Free energy of the spin-½ compass model on the simple cubic lattice at T = 3

The infinite simple cubic lattice has a site at each integer (x,y,z). Sites that differ by (1,0,0) share a bond of type 1, that differ by (0,1,0) share a bond of type 2, and those that differ by (0,0,1) share a bond of type 3. Each site has Pauli matrices X, Y, Z, and H is the sum of XᵢXⱼ over bonds of type 1, YᵢYⱼ over bonds of type 2 and ZᵢZⱼ over bonds of type 3. Bound f = −T ln tr e^(−H/T) per site.

Bounds are rounded outwards (lower ones down, upper ones up). Gaps and their scale Δ come from the printed numbers, and Δ is rounded up.

Cover the lattice with copies of a tile of N sites. The product of their Gibbs states gives Nf ≤ −T ln tr e^(−H_tile/T) + ⟨cut bonds⟩ (Gibbs–Bogoliubov). For a lower bound, put bonds related by H's symmetries in one class, and divide each coupling in the tile by the share of its class that the tiles keep. H is then the mean of that tiling's symmetric images, and as f is concave in H, Nf is at least the scaled tile's free energy.

The tile 1 = (0,0,0), 2 = (0,0,1), repeated by (1,0,0), (0,1,0) and (0,0,2), has these levels, with Sᶻ = ΣZᵢ/2.
Sᶻ = 0: −1 (×2)
Sᶻ = ±1: 1
The trace is 2e^(1/3) + 2e^(−1/3) ≈ 4.2243, and the cut bonds average zero, so f ≤ −2.1612. Scaling 1–2 by 6 makes the trace 2e^(2) + 2e^(−2) ≈ 15.049, so f ≥ −4.0670.

The tile 1 = (0,0,−1), 2 = (0,0,0), 3 = (0,0,1), repeated by (1,0,0), (0,1,0) and (0,0,3), has these levels.
Sᶻ = ±1/2: −2, 0 (×2)
Sᶻ = ±3/2: 2
The trace is 2e^(2/3) + 4 + 2e^(−2/3) ≈ 8.922, so f ≤ −2.1885. Scaling 1–2, 2–3 by 9/2 makes the trace 2e^(3) + 4 + 2e^(−3) ≈ 44.27, so f ≥ −3.7904.

The tile 1 = (0,−1,−1), 2 = (0,0,−1), 3 = (0,−1,0), 4 = (0,0,0), repeated by (1,0,0), (0,2,0) and (0,0,2), has these levels.
even number of ↓: −2√2 (×2), −2 (×2), 2 (×2), 2√2 (×2)
odd number of ↓: −2 (×2), 0 (×4), 2 (×2)
The trace is 2e^(0.9428) + 4e^(2/3) + 4 + 4e^(−2/3) + 2e^(−0.9428) ≈ 19.758, so f ≤ −2.2376. Scaling 1–2, 1–3, 2–4, 3–4 by 3 makes the trace 2e^(2.82843) + 4e^(2) + 4 + 4e^(−2) + 2e^(−2.83) ≈ 68.053, so f ≥ −3.1653.

The tile 1 = (0,−1,−1), 2 = (0,0,−1), 3 = (0,−1,0), 4 = (0,0,0), 5 = (0,−1,1), 6 = (0,0,1), repeated by (1,0,0), (0,2,0) and (0,0,3), has these levels.
even number of ↓: −4.806, −4.419, −1 − 2√2 (×2), −3 (×3), 1 − 2√2 (×2), −1 (×6), −0.612, 0.612, 1 (×6), −1 + 2√2 (×2), 3 (×3), 1 + 2√2 (×2), 4.419, 4.806
odd number of ↓: −4.806, −4.419, −1 − 2√2 (×2), −3 (×3), 1 − 2√2 (×2), −1 (×6), −0.612, 0.612, 1 (×6), −1 + 2√2 (×2), 3 (×3), 1 + 2√2 (×2), 4.419, 4.806
With them unrounded, the trace is 2e^(1.60) + 2e^(1.47) + 4e^(1.28) + 6e^(1) + 4e^(0.61) + … ≈ 92.44, so f ≤ −2.2632. Scaling 1–2, 1–3, 2–4, 3–4, 3–5, 4–6, 5–6 by 18/7 makes the trace 2e^(4.12) + 2e^(3.79) + 4e^(3.28) + 6e^(18/7) + 4e^(1.57) + … ≈ 455.0, so f ≥ −3.0602.

These are the bounds from the most compact tiles found, with times that leave out that search.
N | bonds kept | f ≥ | f ≤ | time
2 | 1 of 6 | −4.0670 | −2.1612 | 0.01 s
3 | 2 of 9 | −3.7904 | −2.1885 | 0.01 s
4 | 4 of 12 | −3.1653 | −2.2376 | 0.01 s
6 | 7 of 18 | −3.0602 | −2.2632 | 0.03 s
7 | 9 of 21 | −2.9506 | −2.2786 | 0.02 s
8 | 12 of 24 | −2.8515 | −2.3095 | 0.02 s

Now order the sites by z, then y, then x. Give each a shield, a few earlier sites, and let h be its bonds to earlier sites. By strong subadditivity, f is at least the mean over sites of ⟨h⟩ − T[S(site and shield) − S(shield)]. Each term alone is at least −T ln λmax(R), where R is e^(−h/T) traced over the site.
(0,0,0) has the earlier neighbours (−1,0,0), (0,−1,0), (0,0,−1), and R = 2.343. Its shield then grows by (1,−1,0), (0,1,−1), (1,0,−1).
So −3 ln(2.343) gives f ≥ −2.56. The Markov entropy decomposition instead minimizes that mean over density matrices that agree wherever their images under H's symmetries overlap, with shields grown to k sites. Its gap to the best tiling's f ≤ −2.3095 is given relative to Δ = 0.462, the most that the best lower bound lets f lie below −T ln 2.
k | unknown averages | f ≥ | gap/Δ | time
3 | 8 | −2.5540 | 53% | 0.07 s
4 | 82 | −2.5493 | 52% | 0.5 s
5 | 393 | −2.5450 | 51% | 4 s
6 | 1387 | −2.5405 | 50% | 72 s

These are some uncertified averages in the density matrices that attain those bounds.
average | k = 3 | k = 4 | k = 6
⟨XX⟩ on (0,0,0), (1,0,0) | −0.301 | −0.295 | −0.285

For comparison, the high-temperature series −T ln 2 − (3/2)T⁻¹ + (9/4)T⁻³ is no bound. It is set beside the bounds on f here.
T | k = 4 ≥ | tiles ≤ | series
12 | −8.443 | −8.379 | −8.441
6 | −4.405 | −4.281 | −4.398
3 | −2.550 | −2.309 | −2.496
3/2 | −1.855 | −1.425 | −1.373
3/4 | −1.706 | −1.060 | 2.813